Electron capture from hydrogen (n = 3) into N⁶⁺ (n = 14)

An electron in ℝ³ has H = −½Δ − 7/r_A − 1/r_B in atomic units, with A and B fixed R apart. In ξ = (r_A+r_B)/R and η = (r_B−r_A)/R, the level 15rσ of NH⁷⁺ has axial angular momentum m = 0, one node in ξ and 13 nodes in η, and 16tσ has one more in η (the names are those of the united atom). How close do their energies E come for 60 ≤ R ≤ 90?

Bounds are rounded outwards (lower ones down, upper ones up). Percentages and the tables' bounds on the gap come from the printed numbers.

A's n = 14 parabolic state with n₁ = 1, n₂ = 12 has E ≈ −1/8 − 1/R − 33/R² − 1062/R³, and B's n = 3 state with n₂ = 1 has E ≈ −1/18 − 7/R + 252/R³. To order 1/R these uncertified curves meet at 6/(5/72) = 86.4, and with all their terms at 77.0. Their combinations have 12 + 1 = 13 or 14 nodes in η.

With E = −2p²/R², 2r_Ar_B(H−E) is the sum of X = −∂(ξ²−1)∂ + p²(ξ²−1) − 8Rξ on ξ > 1 and Y = −∂(1−η²)∂ + p²(1−η²) − 6Rη on |η| < 1. Both levels use X's second eigenvalue α, with Y's 14th or 15th β. Those never coincide, so 15rσ and 16tσ can't cross. As α + β grows with p and vanishes at a level, the level is above a trial energy exactly when α + β > 0 there. On Laguerre and Legendre series, X and Y are diagonal plus a sum of squares. Dropping the squares beyond a cut gives exact floors under α and β, and zeroing the coefficients beyond it gives ceilings.
At R = 76.3 and p = 20.78, 15rσ has α ≤ −531.9 and β ≤ 530.9, so α + β ≤ −1, and 16tσ has α ≥ −532 and β ≥ 533, so α + β ≥ 1. In Y, 431.8(1−η²) − 457.8η crests at η = −0.53 with the value 553.1, 22.2 above 15rσ's β ≈ 530.9, so the electron has to tunnel from B to A.

At 76.3, cuts at N Laguerre and L Legendre terms give:
N | L | 15rσ | 16tσ | apart by at least | time
3 | 23 | [−0.349, −0.138] | [−0.279, −0.128] | overlap | 10 ms
4 | 26 | [−0.249, −0.147] | [−0.214, −0.137] | overlap | 20 ms
4 | 29 | [−0.191, −0.148] | [−0.167, −0.143] | overlap | 20 ms
4 | 32 | [−0.1529, −0.1483] | [−0.1521, −0.1470] | overlap | 20 ms
5 | 35 | [−0.14898, −0.14877] | [−0.14789, −0.14772] | 0.00088 | 20 ms
6 | 38 | [−0.14882, −0.14880] | [−0.14776, −0.14774] | 0.00104 | 20 ms

From 60 to 90 the two trade places. The last column has each one's probability (uncertified) of being on B's side of the crest in Y's potential.
R | 15rσ | 16tσ | gap ≤ | on B
60 | [−0.173, −0.172] | [−0.160, −0.159] | 0.014 | 0.63, 0.21
73 | [−0.1528, −0.1527] | [−0.1502, −0.1501] | 0.0027 | 0.84, 0.16
75 | [−0.1503, −0.1502] | [−0.1488, −0.1487] | 0.0016 | 0.68, 0.31
76.3 | [−0.148809, −0.148808] | [−0.147750, −0.147749] | 0.00106 | 0.35, 0.63
77.5 | [−0.1479, −0.1478] | [−0.1466, −0.1465] | 0.0014 | 0.10, 0.89
80 | [−0.1465, −0.1464] | [−0.1437, −0.1436] | 0.0029 | 0.01, 0.98
90 | [−0.1426, −0.1425] | [−0.1337, −0.1336] | 0.0090 | <0.01, >0.99

A table says nothing between its rows, but the product RE falls as R grows, by the virial theorem. So on a stretch [x, y] the gap is at least (y × 16tσ's floor at y − x × 15rσ's ceiling at x)/y. For instance,
on [84.8, 90], (84.8×0.1443 − 90×0.1337)/90 ≥ 0.00226;
on [81.7, 84.8], (81.7×0.1456 − 84.8×0.1386)/84.8 ≥ 0.00167;
on [79.8, 81.7], (79.8×0.1465 − 81.7×0.1419)/81.7 ≥ 0.00119;
on [76.45, 76.81], (76.45×0.14867 − 76.81×0.14726)/76.81 ≥ 0.000713;
on [76.11, 76.45], (76.11×0.14898 − 76.45×0.14761)/76.45 ≥ 0.000707;
on [75.74, 76.11], (75.74×0.14936 − 76.11×0.14793)/76.11 ≥ 0.000703;
on [63.6, 68.9], (63.6×0.1673 − 68.9×0.1531)/68.9 ≥ 0.00133;
on [60, 63.6], (60×0.1727 − 63.6×0.1572)/63.6 ≥ 0.00572.
17 stretches prove a gap of at least 0.000600, 34 stretches (0.9 s) prove 0.000970, and 69 stretches (2.0 s) prove 0.00104. So the least gap is in [0.00104, 0.00106], which fixes it to 1.9%; its top end is 1.9% of hydrogen's n = 3 binding energy.

The slopes of the two series differ by 6/R² − 66/R³ − 3942/R⁴ = 0.000766 at R = 76.3. With that, Landau–Zener theory (no bound) gives even odds of capture in one passage at the radial speed π(0.00106)²/(2 ln 2 × 0.000766) = 0.0033.